Certifying the spin gap of heptafulvene in the Pariser–Parr–Pople model

The molecule is C₈H₈, with the SMILES C=C1C=CC=CC=C1. Its eight carbons, numbered in that order, have one π orbital each, and the eight bonds are 1–2–…–8 and 2–8. The Hamiltonian is H = −Σ tᵢⱼhᵢⱼ + U Σ nᵢ↑nᵢ↓ + Σ Vᵢⱼ(nᵢ − 1)(nⱼ − 1), where hᵢⱼ = Σσ (c†ᵢσ cⱼσ + h.c.) hops along a bond. The hopping tᵢⱼ is 2.2 eV on 2–3, 2–8, 4–5 and 6–7, and 2.6 eV on the other bonds, with U = 11.26 eV. The geometry is idealized as flat, with bonds of 1.4 Å, regular rings and radial bonds from the rings. The last sum has each pair of atoms once. At r Å apart, Vᵢⱼ is Ohno's form U/√(1 + (Ur/14.4)²) rounded to 0.01 eV, which at the shortest distances gives 7.59 eV at 1.40 Å, 5.35 eV at 2.37 Å and 5.09 eV at 2.523 Å.

For eight π electrons in this finite lattice model, E(S) is the lowest energy with total spin S. Which spin lies lowest, and by how much?

Bounds are rounded outwards (lower ones down, upper ones up). Gaps and percentages come from the rounded numbers.

The Hückel levels are −4.976, −3.452, −3.062, −0.770, 1.323, 1.920, 4.340 and 4.678 eV, so eight free electrons close a shell below a gap of 2.093 eV. Atom by atom, the frontier orbitals are (0.63, 0.19, −0.34, −0.26, 0.31, 0.31, −0.26, −0.34) at −0.770 eV and (0, 0, 0.50, −0.25, −0.44, 0.44, 0.25, −0.50) at 1.323 eV. The odd ring on atoms 2, 3, 4, 5, 6, 7 and 8 puts the graph outside Lieb's theorem. The table has the first four of the five possible spins.

S | multiplets | free electrons | E(S) ≤ (numerical eigenvector)
0 | 1,764 | −24.52 | −17.592
1 | 2,352 | −22.43 | −15.775
2 | 720 | −17.45 | −11.996
3 | 63 | −9.65 | −6.445

The trial states suggest Δ = E(1) − E(0) ≈ 1.817 eV, but a positive lower bound on Δ needs a lower bound on E(1) above −17.592 eV. We minimize ⟨H⟩ over moments for which ⟨A†B⟩ is a positive semidefinite matrix, and verify the dual solution in interval arithmetic. The sector enters as ⟨A†Z⟩ = 0 for Z = Σnᵢ − 8 and the total Sᶻ − S and S⁺, which annihilate a multiplet's top state. Moments are averaged over the symmetry (3↔8, 4↔7, 5↔6). Rung 0 draws A and B from 1, cᵢσ, nᵢ, nᵢ↑nᵢ↓, cᵢ↑cᵢ↓ and the spins Sᵢ, and each later rung adds a family, all together with adjoints, spin-rotated images and i ↔ j.

rung | added | moments | seconds | E(0) ≥ | E(1) ≥ | Δ ≥ | Δ ≤
0 | – | 119 and 214 | 0.3 | −24.400 | −22.233 | −4.641 | 8.625
1 | nᵢ↓cᵢ↑ on the 8 atoms | 164 and 304 | 0.3 | −20.342 | −18.868 | −1.276 | 4.567
2 | c†c and cc on all 28 pairs (the D, Q and G conditions) | 731 and 1804 | 24 | −17.774 | −15.997 | 1.595 | 1.999
3 | Sᶻᵢcⱼ↑ + S⁻ᵢcⱼ↓ on the 8 bonds | 833 and 2008 | 25 | −17.772 | −15.996 | 1.596 | 1.997
4 | nᵢcⱼ↑ on the 8 bonds | 1020 and 2391 | 29 | −17.759 | −15.988 | 1.604 | 1.984
5 | c†ⱼ↓cᵢ↑cᵢ↓ on the 8 bonds | 1283 and 2917 | 40 | −17.739 | −15.977 | 1.615 | 1.964
6 | Sᶻᵢcₖ↑ + S⁻ᵢcₖ↓ on the 9 pairs i, k two bonds apart | 1661 and 3724 | 56 | −17.722 | −15.965 | 1.627 | 1.947

Rung 2 is the first to prove Δ > 0, and the last bracket is 18% as wide as the expected gap. For the other spins, rung 1 without the condition on S⁺ gives E(S) ≥ −14.712 eV for all S ≥ 2. So the ground state is a singlet, and these bounds put every other spin at least 1.627 eV higher. Here the sectors are small enough for verified Cholesky factorizations of H − E. With the numerical eigenvectors they give −17.5929 ≤ E(0) ≤ −17.5928 eV and −15.7751 ≤ E(1) ≤ −15.7750 eV, so 1.8177 ≤ Δ ≤ 1.8179 eV. The differences of each rung's two lower bounds, 1.474, 1.777, 1.776, 1.771, 1.762 and 1.757 eV from rung 1 on, are only estimates. At rung 3, a rotation-invariant mixture with only ⟨S²⟩ ≥ 2 has 833 moments and gives E(1) ≥ −16.497 eV, a loss of 0.501 eV. Keeping Sᶻ = 1 but dropping the condition on S⁺ gives −16.002 eV, a loss of 0.006 eV.

Some uncertified moments at rung 6, beside the symmetry-averaged trial states', are:

moment | S = 0, optimum | S = 0, trial | S = 1, optimum | S = 1, trial
⟨Sᶻ₁⟩ | 0.000 | 0.000 | 0.274 | 0.255
⟨Sᶻ₂⟩ | 0.000 | 0.000 | −0.052 | −0.074
⟨Sᶻ₃⟩ | 0.000 | 0.000 | 0.212 | 0.240
⟨Sᶻ₄⟩ | 0.000 | 0.000 | 0.026 | 0.006
⟨Sᶻ₅⟩ | 0.000 | 0.000 | 0.150 | 0.164
⟨h₁₂⟩ | 1.633 | 1.663 | 1.293 | 1.391
⟨h₂₃⟩ | 0.663 | 0.637 | 0.876 | 0.848
⟨h₃₄⟩ | 1.637 | 1.667 | 1.123 | 1.110
⟨h₄₅⟩ | 0.740 | 0.711 | 1.233 | 1.310
⟨h₅₆⟩ | 1.620 | 1.651 | 0.933 | 0.846
electrons per orbital at −3.062 | 1.937 | 1.940 | 1.900 | 1.908
electrons per orbital at −0.770 | 1.836 | 1.848 | 1.036 | 1.028
electrons per orbital at 1.323 | 0.102 | 0.092 | 0.875 | 0.960
electrons per orbital at 1.920 | 0.137 | 0.133 | 0.216 | 0.130